Rydberg blockade on a 12-site patch of the maple-leaf lattice, at detuning Δ = 0.5

12 atoms sit on a triangular grid of spacing 1 (dots are empty):
 .   .   .   1
   .   .   2
 .   3   4   5
   6   .   7
 8   9  10   .
  11   .   .
12   .   .   .
A radius of 1.3 blockades 16 pairs: 1–2, 2–4, 2–5, 3–4, 3–6, 4–5, 4–7, 5–7, 6–8, 6–9, 7–10, 8–9, 8–11, 9–10, 9–11, 11–12. No such pair may be doubly excited. In units of half the Rabi frequency, H = −Σ σˣᵢ − Δk on the allowed configurations, where k counts excited atoms and Δ = 0.5. Bound the lowest energy E₀.

Bounds, including those on Hψ/ψ, ⟨k⟩ and the cliques' levels, are rounded outwards (lower ones down, upper ones up). Widths come from the printed bounds.

Keeping the blockade only inside the cliques {1,2}, {3}, {4,5,7}, {6,8,9}, {10}, {11,12} enlarges the space, which can only lower the energy. Each clique is then a superatom whose drive grows as √size, with lowest level −(0.5 + √(0.25 + 4×3))/2 = −2, −(0.5 + √(0.25 + 4×2))/2 > −1.687 and −(0.5 + √(0.25 + 4×1))/2 > −1.281, so E₀ ≥ −2×2 − 2×1.687 − 2×1.281 = −9.936.

Off-diagonal elements are ≤ 0, so E₀ ≥ min Hψ/ψ for any ψ > 0 (Barta). The N(k) configurations with k excitations leave at most F(k) atoms free to be excited. Take ψ = 0.84ᵏ. Then Hψ/ψ (last column) is lowest for an excited set that leaves the most free:
k | N | such a set | its free atoms | F | −k/0.84 − 0.5k − 0.84F ≥
0 | 1 | {} | {1…12} | 12 | −10.08
1 | 12 | {1} | {3…12} | 10 | −10.1
2 | 50 | {1,12} | {3…10} | 8 | −10.11
3 | 88 | {1,3,5} | {8…12} | 5 | −9.28
4 | 67 | {1,3,5,10} | {8,11,12} | 3 | −9.29
5 | 18 | {1,3,5,8,10} | {12} | 1 | −9.3
6 | 1 | {1,3,5,8,10,12} | {} | 0 | −10.15
So this ψ gives E₀ ≥ −10.15. From above, ψ = 0.8ᵏ weights the rows by N×0.64ᵏ ≈ 1, 7.68, 20.5, 23.1, 11.2, 1.93, 0.0687. The unrounded weights give ⟨k⟩ ≥ 2.640, so E₀ ≤ −(0.5 + 2/0.8)⟨k⟩ ≤ −7.92.

Now let ψ be any function of k. Barta gives E₀ ≥ −9.52 if every ratio r(k) = ψ(k+1)/ψ(k) has F(k)r(k) ≤ 9.52 − 0.5k − k/r(k−1). Rounding each down:
  r(0) = 9.52/12 → 0.793
  r(1) = (9.52 − 0.5 − 1/0.793)/10 → 0.775
  r(2) = (9.52 − 1 − 2/0.775)/8 → 0.742
  r(3) = (9.52 − 1.5 − 3/0.742)/5 → 0.795
  r(4) = (9.52 − 2 − 4/0.795)/3 → 0.829
  r(5) = (9.52 − 2.5 − 5/0.829)/1 → 0.988
and finally 9.52 − 3 − 6/0.988 ≈ 0.45 ≥ 0. This is a tridiagonal eigenproblem with squared off-diagonals (k+1)F(k) = 12, 20, 24, 20, 15, 6. Rayleigh's upper bound replaces F(k) by its mean (k+1)N(k+1)/N(k), giving 12, 2²×50/12 ≈ 16.7, 3²×88/50 ≈ 15.8, 4²×67/88 ≈ 12.2, 5²×18/67 ≈ 6.72, 6²×1/18 ≈ 2.00.

Or each excited atom brings its own factor:
atoms | neighbours | factor | true occupation ≈
1, 12 | 1: {2} | 1.02 | 0.51
3, 10 | 3: {4,6} | 1.02 | 0.43
2, 11 | 2: {1,4,5} | 0.61 | 0.07
5, 8 | 5: {2,4,7} | 0.82 | 0.35
6, 7 | 6: {3,8,9} | 0.61 | 0.09
4, 9 | 4: {2,3,5,7} | 0.61 | 0.06
Of the 237 configurations, none is worse than the first of these three:
  none excited, all free: −4×1.02 − 6×0.61 − 2×0.82 ≥ −9.380
  {1,4,6,10,11} excited, none free: −2.5 − 2/1.02 − 3/0.61 ≥ −9.379
  {1,3,5,8,10,12} excited, none free: −3 − 4/1.02 − 2/0.82 ≥ −9.361
So E₀ ≥ −9.380, against −10.15 with one factor.

Barta's and Rayleigh's bounds, each optimized separately, with parameters counted after symmetry and widths relative to the 5.2952 that driving provably gains below −3:
  ψ(k), from the two tridiagonal eigenvalues (6 parameters): [−9.5105, −7.9529], 29%
  a factor per excited atom (6 parameters): [−9.3743, −8.2631], 21%
  × a function of k (11 parameters): [−8.9003, −8.2705], 12%
  × a factor per free atom (16 parameters): [−8.4138, −8.2927], 2.3%
  × pair factors at distance 2 in the blockade graph (21 parameters): [−8.3934, −8.2930], 1.9%
  eigenvector (all 237 configurations): [−8.2953, −8.2952]

Elsewhere ψ(k) gives [−2.70, −2.52] at Δ = −4, [−8.08, −6.76] at Δ = 0, [−15.29, −13.45] at Δ = 2 and [−120.31, −120.10] at Δ = 20. For large Δ the ends approach −6Δ − 6/Δ and −6Δ − 2.00/Δ.